Ternary alloy on the simple cubic lattice: how to share the energy among clusters

The infinite simple cubic lattice consists of the integer points (x, y, z), with metric R² = x² + y² + z². Each site holds an atom X, Y or Z. An X or Y has the energy −μ, and a pair of them has V, labelled by its symmetry class and species. Z has no energy.

class | R² | example | pairs per site
1 | 1 | (0,0,0) to (1,0,0) | 3
2 | 2 | (0,0,0) to (1,1,0) | 6

Bound the ground-state energy per site, E₀, for (V₁_XX, V₁_YY, V₁_XY, V₂_XX, V₂_YY, V₂_XY, μ_X, μ_Y) = (−8, 5, −2, 5, −1, 2, 7, 15), (8, 3, 2, 1, 3, −5, 16, 26) and (6, −2, 4, 1, 2, −3, 20, 6).

With θ and P the fractions of sites and of ordered pairs that hold those species, the energy per site is E = 3V₁_XX P₁_XX + 3V₁_YY P₁_YY + 6V₁_XY P₁_XY + 6V₂_XX P₂_XX + 6V₂_YY P₂_YY + 12V₂_XY P₂_XY − μ_X θ_X − μ_Y θ_Y. If a cluster's energy ε averages to E over its symmetry images, then E₀ ≥ min ε. Equal shares divide each coefficient by the number of such terms in the cluster. Optimized shares, from a linear program, move weight between terms that are congruent under the lattice's symmetries. Consistent marginals also allow differences of congruent products that are not in H, which average to zero too. Every bound is checked exactly on all states. The clusters need not be nested, and a site's letter also stands for its value.

sites | cluster | terms in θ_X, θ_Y, P₁_XX, P₁_YY, P₁_XY, P₂_XX, P₂_YY, P₂_XY | states up to symmetry
4 | a (0,0,0), b (1,0,0), c (0,1,0), d (1,1,0) | 4, 4, 4, 4, 8, 2, 2, 4 | 21
7 | a (0,0,−1), b (0,−1,0), c (−1,0,0), d (0,0,0), e (1,0,0), f (0,1,0), g (0,0,1) | 7, 7, 6, 6, 12, 12, 12, 24 | 168
8 | a (0,0,0), b (1,0,0), c (0,1,0), d (1,1,0), e (0,0,1), f (1,0,1), g (0,1,1), k (1,1,1) | 8, 8, 12, 12, 24, 12, 12, 24 | 267

The 4-site cluster can be checked by hand. The table below lists its states up to symmetry, with their sums of the terms in θ_X, θ_Y, P₁_XX, P₁_YY, P₁_XY, P₂_XX, P₂_YY, P₂_XY, and their energies.
For (−8, 5, −2, 5, −1, 2, 7, 15), equal shares for (θ_X, θ_Y, P₁_XX, P₁_YY, P₁_XY, P₂_XX, P₂_YY, P₂_XY) are (−7/4, −15/4, −6, 15/4, −3/2, 15, −3, 6), which gives ε₁ ≥ −61/4.
For (8, 3, 2, 1, 3, −5, 16, 26), equal shares are (−4, −13/2, 6, 9/4, 3/2, 3, 9, −15), which gives ε₂ ≥ −159/4.
For (6, −2, 4, 1, 2, −3, 20, 6), equal shares are (−5, −3/2, 9/2, −3/2, 3, 3, 6, −9), which gives ε₃ ≥ −22.

abcd | sums of its terms | 4ε₁ | 4ε₂ | 2ε₃
ZZZZ | 0, 0, 0, 0, 0, 0, 0, 0 | 0 | 0 | 0
ZZZX | 1, 0, 0, 0, 0, 0, 0, 0 | −7 | −16 | −10
ZZZY | 0, 1, 0, 0, 0, 0, 0, 0 | −15 | −26 | −3
ZZXX | 2, 0, 1, 0, 0, 0, 0, 0 | −38 | −8 | −11
ZZXY | 1, 1, 0, 0, 1, 0, 0, 0 | −28 | −36 | −7
ZZYY | 0, 2, 0, 1, 0, 0, 0, 0 | −15 | −43 | −9
ZXXZ | 2, 0, 0, 0, 0, 1, 0, 0 | 46 | −20 | −14
ZXXX | 3, 0, 2, 0, 0, 1, 0, 0 | −9 | 12 | −6
ZXXY | 2, 1, 0, 0, 2, 1, 0, 0 | 19 | −34 | −5
ZXYZ | 1, 1, 0, 0, 0, 0, 0, 1 | 2 | −102 | −31
ZXYX | 2, 1, 1, 0, 1, 0, 0, 1 | −35 | −88 | −26
ZXYY | 1, 2, 0, 1, 1, 0, 0, 1 | −4 | −113 | −31
ZYYZ | 0, 2, 0, 0, 0, 0, 1, 0 | −42 | −16 | 6
ZYYX | 1, 2, 0, 0, 2, 0, 1, 0 | −61 | −20 | 8
ZYYY | 0, 3, 0, 2, 0, 0, 1, 0 | −27 | −24 | −3
XXXX | 4, 0, 4, 0, 0, 2, 0, 0 | −4 | 56 | 8
XXXY | 3, 1, 2, 0, 2, 1, 0, 1 | −12 | −62 | −15
XXYY | 2, 2, 1, 1, 2, 0, 0, 2 | −17 | −159 | −44
XYYX | 2, 2, 0, 0, 4, 1, 1, 0 | −20 | −12 | 16
XYYY | 1, 3, 0, 2, 2, 0, 1, 1 | −22 | −88 | −19
YYYY | 0, 4, 0, 4, 0, 0, 2, 0 | −24 | 4 | 0

For (−8, 5, −2, 5, −1, 2, 7, 15), take species X at (0,0,0); species Z at (1,1,0), (1,0,1), (0,1,1); otherwise species Y, with periods (2,0,0), (0,2,0), (0,0,2) (8-site cell). Its moments (θ_X, θ_Y, P₁_XX, P₁_YY, P₁_XY, P₂_XX, P₂_YY, P₂_XY) are (1/8, 1/2, 0, 0, 1/8, 0, 1/2, 0), so E₀ ≤ −103/8. The table gives a lowest state of each cluster under equal shares, and its lower bounds. Gaps, in brackets, are relative to the ordering energy (a uniformly random configuration’s energy minus this one’s), −13/3 + 103/8 = 205/24. Consistent marginals gain nothing over optimized shares on these clusters. An entry “same” repeats the bound to its left.

sites | lowest state | equal | optimized
4 | ZYYX | −61/4 (28%) | same
7 | YYYXYYY | −181/7 (152%) | −41/3 (9.3%)
8 | ZYYZYZXY | −103/8 | same

So E₀ = −103/8. On 7 sites equal shares pick YYYXYYY, which, averaged over the cluster's symmetries, gives ⟨dˣ⟩ = 1 but ⟨aˣ⟩ = 0 (aˣ is 1 if a holds X, and otherwise 0), although these are congruent.

For (8, 3, 2, 1, 3, −5, 16, 26), take species Y where y + z ≡ 0 mod 2; otherwise species X (2-site cell). Its moments are (1/2, 1/2, 1/6, 1/6, 1/3, 1/6, 1/6, 1/3), so E₀ ≤ −55/2. Gaps, in brackets, are relative to the ordering energy, −13 + 55/2 = 29/2. Consistent marginals gain nothing over optimized shares on these clusters.

sites | lowest state | equal | optimized
4 | XXYY | −159/4 (84%) | same
7 | XXYZYXX | −242/7 (49%) | −55/2
8 | XXYYYYXX | −55/2 | same

So E₀ = −55/2.

For (6, −2, 4, 1, 2, −3, 20, 6), take species Y where z ≡ 0 mod 2; otherwise species X (2-site cell). Its moments are (1/2, 1/2, 1/3, 1/3, 1/6, 1/6, 1/6, 1/3), so E₀ ≤ −14. Gaps, in brackets, are relative to the ordering energy, −20/3 + 14 = 22/3. Consistent marginals gain nothing over optimized shares on these clusters.

sites | lowest state | equal | optimized
4 | XXYY | −22 (109%) | same
7 | XXYZYXX | −162/7 (125%) | −14
8 | XXXXYYYY | −14 | same

So E₀ = −14.

The linear programs for the two largest clusters took 0.07 s on 7 sites and 0.1 s on 8 sites.